The spatial extent of H₂SiS from energy bounds alone

H₂SiS is planar (yz), with Si–S in that order along the twofold axis z. It has Si–H = 1.49 Å, Si–S = 1.96 Å and ∠HSiS = 125°. Ĥ is the Coulomb Hamiltonian of 10 electrons (22 more are frozen) in 9 orbitals: 8a₁² 3b₂² 9a₁² 3b₁² 4b₂² of Hartree–Fock (RHF) in cc-pVDZ, and the 4 virtual combinations closest to the STO-3G space. Its rounded integrals define a finite-basis problem, not the continuum one. Energies are in mEh, with totals counted from E(RHF) = −687.626 Eh. The Fock levels are 8a₁ −692 (46% on Si), 3b₂ −531 (58% on H), 9a₁ −464 (65% on S), 3b₁ −373 (75% on S), 4b₂ −357 (90% on S), 4b₁ 130 (75% on Si), 10a₁ 290 (43% on Si), 5b₂ 467 (61% on Si) and 11a₁ 516 (61% on Si). Percentages are uncertified weights of orbitals on sets of like atoms and, below, of vectors in excitations i → a of the RHF determinant (only the largest are listed).

ψ is the lowest of 1408 ¹A₁ states (in C₂v), and A is the spatial extent, Σr² over the 10 active electrons, about the centre of nuclear charge (in a₀²). Operators are projected on these states. Enclose ⟨A⟩ in ψ from the concavity of the lowest energy of Ĥ + λA, using a sharp floor under the second level and these trial states, found anew at each λ in fixed orbitals: configuration interaction truncated by excitation rank. Bounds are rounded outwards. Widths are taken from the printed bounds; other table entries, intermediate steps and diagnostics use unrounded values.

As exceptions, the worked example's bounds on ⟨A⟩, its δ, each λ* and ratios quoted in the text come from the printed numbers. The Ritz bound U is rounded up, and Temple's L down.

Shell by shell, RHF gives 2×13.469 (8a₁) + 2×15.082 (3b₂) + 2×10.138 (9a₁) + 2×8.423 (3b₁) + 2×9.437 (4b₂) ≈ 113.10. A's spectrum lies between A₋ = 73.6 and A₊ = 138.1. With ψ as a trial state, the lowest ¹A₁ level of Ĥ + λ(A − 113.1) obeys E₀(λ) ≤ E₀(0) + λ(⟨A⟩ − 113.1). So ⟨A⟩ is enclosed by a Ritz bound U ≥ E₀(0) and Temple's L = E − σ²/(β − E) ≤ E₀(±λ), where E and σ are a trial state's mean energy and spread. β is the second level (at λ = 0, 82% 3b₁ → 4b₁) rounded down, and is proved by an untimed Cholesky factorization after lifting the lowest state. λ is in mEh per a₀².

CISDT (289 functions) has U = −57.1. At λ = 10, L = −72.81 − 64.470²/(194 + 72.81) ≈ −88.4, so ⟨A⟩ ≥ 113.1 + (−88.4 + 57.1)/10 ≈ 109.9. At λ = −10, L = −67.62 − 56.922²/(209 + 67.62) ≈ −79.4, so ⟨A⟩ ≤ 113.1 + (−57.1 + 79.4)/10 ≈ 115.4.
λ | E | σ | β | L | ⟨A⟩
−50 | −323.9 | 68.8 | −36 | −340.3 | ≤ 118.8
−20 | −101.9 | 49.7 | 179 | −110.8 | ≤ 115.8
−10 | −67.6 | 56.9 | 209 | −79.4 | ≤ 115.4
−5 | −59.2 | 60.5 | 215 | −72.6 | ≤ 116.2
−2 | −57.2 | 62.3 | 215 | −71.5 | ≤ 120.3
0 | −57.1 | 63.2 | 215 | −71.8 | –
2 | −58.1 | 63.9 | 213 | −73.2 | ≥ 105.0
5 | −61.5 | 64.6 | 208 | −77.1 | ≥ 109.1
10 | −72.8 | 64.5 | 194 | −88.4 | ≥ 109.9
20 | −116.7 | 61.2 | 144 | −131.1 | ≥ 109.4
50 | −427.3 | 79.9 | −188 | −454.0 | ≥ 105.1

Summed over excited states, the uncertified curvature −E₀″(0) is χ = 2×2.59²/578 (51% 4b₂ → 5b₂) + 2×2.71²/741 (35% 4b₂² → 10a₁²) + 2×5.41²/758 (14% 3b₂ 3b₁ → 4b₁ 5b₂) + 2×5.28²/781 (18% 9a₁ → 11a₁) + … ≈ 0.260. If the uncertainty δ = U − L(0) = 14.7 and χ stayed constant, ±λ would give a width of 2δ/λ + χλ, which is least, 5.5, at λ* = √(29.4/0.260) ≈ 11. Of the actual 5.5, rounding aside, about 49% comes from curvature, 45% from the errors of L and the rest from the error of U. Upper bounds E cannot replace L: doing so at λ = ±0.1 would claim [112.865, 112.891], and miss the true 112.853.

For each trial space, trying round λ in a range set by λ*, the excitation gap and A's spread, and with the width in units of 0.247, the distance from RHF's 113.100 to the uncertified true 112.853:
trial | dimension | ms each | δ | λ* | best λ tried | lower | upper | width
RHF | 1 | <0.1 | 320 | 50 | ±20 | A₋ | A₊ | 260
CISD | 73 | 0.4 | 26 | 14 | ±10 | 108.3 | 117.4 | 37
CISDT | 289 | 3 | 15 | 11 | ±10 | 109.9 | 115.4 | 22
CISDTQ | 737 | 28 | 1.1 | 2.9 | ±2 | 112.0 | 113.8 | 7.3
CISDTQ5 | 1144 | 140 | 0.18 | 1.2 | ±1 | 112.53 | 113.17 | 2.6
CISDTQ56 | 1357 | 210 | 0.011 | 0.29 | ±0.2 | 112.77 | 112.94 | 0.69

From CISDT to CISDTQ56, δ shrinks 1400-fold and the width 32-fold. The RHF value, 113.1002, is first excluded by CISDTQ56, and that proves that correlation in this space lowers ⟨A⟩ by 0.16 to 0.34 a₀². Of the uncertified shift, −0.247, changes of occupation (chiefly 3b₂ −0.023, 9a₁ −0.023, 3b₁ −0.042, 4b₁ +0.045 and 10a₁ +0.034) supply −0.121. The other −0.126 is off-diagonal, A_pq times the density matrix, with its largest terms from 8a₁–10a₁ (2×4.61×(−0.0205) ≈ −0.19), 9a₁–11a₁ (2×2.20×0.0129 ≈ 0.057) and 4b₂–5b₂ (2×1.43×0.0123 ≈ 0.035).

Varying Si–H, with new orbitals, CISDTQ56 gives:
Si–H | RHF value | β − U | δ | λ | lower | upper
1.30 Å | 106.51 | 275 | 0.0062 | ±0.2 | 106.229 | 106.325
1.49 Å | 113.1 | 274 | 0.011 | ±0.2 | 112.77 | 112.94
1.70 Å | 120.93 | 269 | 0.022 | ±0.5 | 120.48 | 120.78
2.00 Å | 133.01 | 259 | 0.055 | ±0.5 | 132.21 | 132.79
2.40 Å | 150.61 | 153 | 0.27 | ±0.5 | 148.2 | 150.0

So ⟨A⟩ rises at each step from 1.30 Å to 2.40 Å.